Exact dimer ground states of a spin-½ chain with two dimers per cell

Each cell n ∈ ℤ has spins aₙ, bₙ, cₙ and dₙ of length ½ (ħ = 1), in that order. With Tₙ = aₙ + bₙ and Uₙ = cₙ + dₙ,

H = D + λV, D = Σₙ [0.5 Tₙ² + 0.5 Uₙ²], V = Σₙ [dₙ·Tₙ₊₁ + cₙ·Tₙ + dₙ·Uₙ₊₁ − aₙ₊₁·Uₙ].

Singlets on these dimers have energy 0. Bracket the range −λ₋ ≤ λ ≤ λ₊ in which no state is lower.

Bounds are rounded outwards (lower ones down, upper ones up), but values after ≈ are rounded to the nearest. Percentages come from the printed bounds.

If C is a spin, or a sum of spins, outside a dimer of total spin T, and has length at most ℓ, then −r T²/2 ≤ C·T ≤ ℓ T²/2, with r = 1 for ℓ = ½ and ℓ + 1 otherwise, the triplet being the worst case. H ≥ 0 as long as each dimer's term in D pays for its terms in λV.

For λ > 0, the terms of V, grouped by dimer, obey (dₙ₋₁ + cₙ)·Tₙ ≥ −2 Tₙ²/2 and dₙ₋₁·Uₙ − aₙ₊₁·Uₙ ≥ −(1 + 1/2) Uₙ²/2, so λ₊ ≥ 1/2. H is also the sum of the translates of

0.5 T₂² + 0.125 U₁² + 0.375 U₂² + λ[d₁·T₂ + c₂·T₂ + d₁·U₂ − 0.5 a₂·U₁ − 0.5 a₃·U₂],

which on c₁…a₃ first turns negative at |λ| = 0.7327 for total spin ½, 0.7101 for 3/2 and 1.5413 for 5/2 (and no sooner for any other), so λ₊ ≥ 0.71.

Any state with ⟨λV⟩ < 0 wins once |λ| > ⟨D⟩/|⟨V⟩|. Trial states that gained little or nothing are left out. As a product state that repeats every cell, couple a₁ with c₁ to a singlet, so that ⟨a₁·c₁⟩ = −3/4; likewise d₁ with b₂. Per cell this has ⟨D⟩ = 3/2 and ⟨V⟩ = −3/2, so λ₊ ≤ 1. The best state of a finite run, with singlets elsewhere, gives λ₊ ≤ 0.9967 on c₁…d₂ (total spin 1), 0.9351 on c₁…b₃ (1), 0.8793 on c₁…d₃ (1) and 0.8527 on c₁…b₄ (1). Matrix-product states of bond dimension χ give λ₊ ≤ 1.0512/1.3417 ≤ 0.7835 (χ = 4), 0.9426/1.2693 ≤ 0.7427 (χ = 8) and 0.8802/1.1908 ≤ 0.7392 (χ = 16). Sharing each term among its copies in a cluster, equally or optimally, gives these lower bounds on λ₊:

best cluster tried of each length | equal shares | optimized | short of 0.7392 by | time
c₁…d₂ | 0.688 | 0.699 | 5.4% | 0.04 s
c₁…a₃ | 0.619 | 0.710 | 4.0% | 0.04 s
c₁…b₃ | 0.581 | 0.711 | 3.8% | 0.07 s
d₁…d₃ | 0.582 | 0.714 | 3.4% | 0.09 s
c₁…d₃ | 0.677 | 0.7269 | 1.7% | 0.3 s
c₁…a₄ | 0.670 | 0.7300 | 1.2% | 0.9 s
c₁…b₄ | 0.663 | 0.7300 | 1.2% | 4 s

So 0.73 ≤ λ₊ ≤ 0.7392. The lower bound comes from the row c₁…a₄, and the upper from the state with χ = 16, by separate certificates that are not printed.

For λ < 0, the terms of −V, grouped by dimer, obey −(dₙ₋₁ + cₙ)·Tₙ ≥ −Tₙ²/2 and aₙ₊₁·Uₙ − dₙ₋₁·Uₙ ≥ −(1 + 1/2) Uₙ²/2, so λ₋ ≥ 2/3. H is also the sum of the translates of

0.3 T₂² + 0.2 T₃² + 0.1 U₁² + 0.4 U₂² + λ[0.4 d₁·T₂ + 0.6 d₂·T₃ + c₂·T₂ + d₁·U₂ − 0.35 a₂·U₁ − 0.65 a₃·U₂],

which on c₁…b₃ first turns negative at |λ| = 1.0806 for total spin 0, 0.9024 for 1, 0.9019 for 2 and 1.1931 for 3 (and no sooner for any other), so λ₋ ≥ 0.901.

As a product state that repeats every cell, couple c₁ + b₂ (spin 1) with a₂ to total spin ½, pointing up, so that, for example, ⟨c₁·a₂⟩ = −1/2, ⟨cᶻ₁⟩ = 1/3 and ⟨aᶻ₂⟩ = −1/6; point d₁ up. Per cell this has ⟨D⟩ = 7/6 and ⟨V⟩ = 41/36, so λ₋ ≤ 42/41 ≈ 1.0244. Finite runs give λ₋ ≤ 1.0159 on c₁…b₄ (total spin 2). Matrix-product states give λ₋ ≤ 1.3577/1.4424 ≤ 0.9413 (χ = 4) and 1.2994/1.3908 ≤ 0.9343 (χ = 8). The shares printed above for c₁…b₃ are rounded, so its optimized bound below is higher. Clusters give these lower bounds on λ₋:

best cluster tried of each length | equal shares | optimized | short of 0.9343 by | time
c₁…d₂ | 0.864 | 0.865 | 7.4% | 0.03 s
d₁…b₃ | 0.8379 | 0.882 | 5.6% | 0.03 s
c₁…b₃ | 0.784 | 0.904 | 3.2% | 0.05 s
c₁…c₃ | 0.805 | 0.910 | 2.6% | 0.1 s
c₁…d₃ | 0.821 | 0.913 | 2.3% | 0.2 s
d₁…b₄ | 0.846 | 0.916 | 2.0% | 0.8 s
c₁…b₄ | 0.852 | 0.922 | 1.3% | 4 s

So 0.922 ≤ λ₋ ≤ 0.9343. The lower bound comes from the row c₁…b₄, and the upper from the state with χ = 8, by separate certificates that are not printed.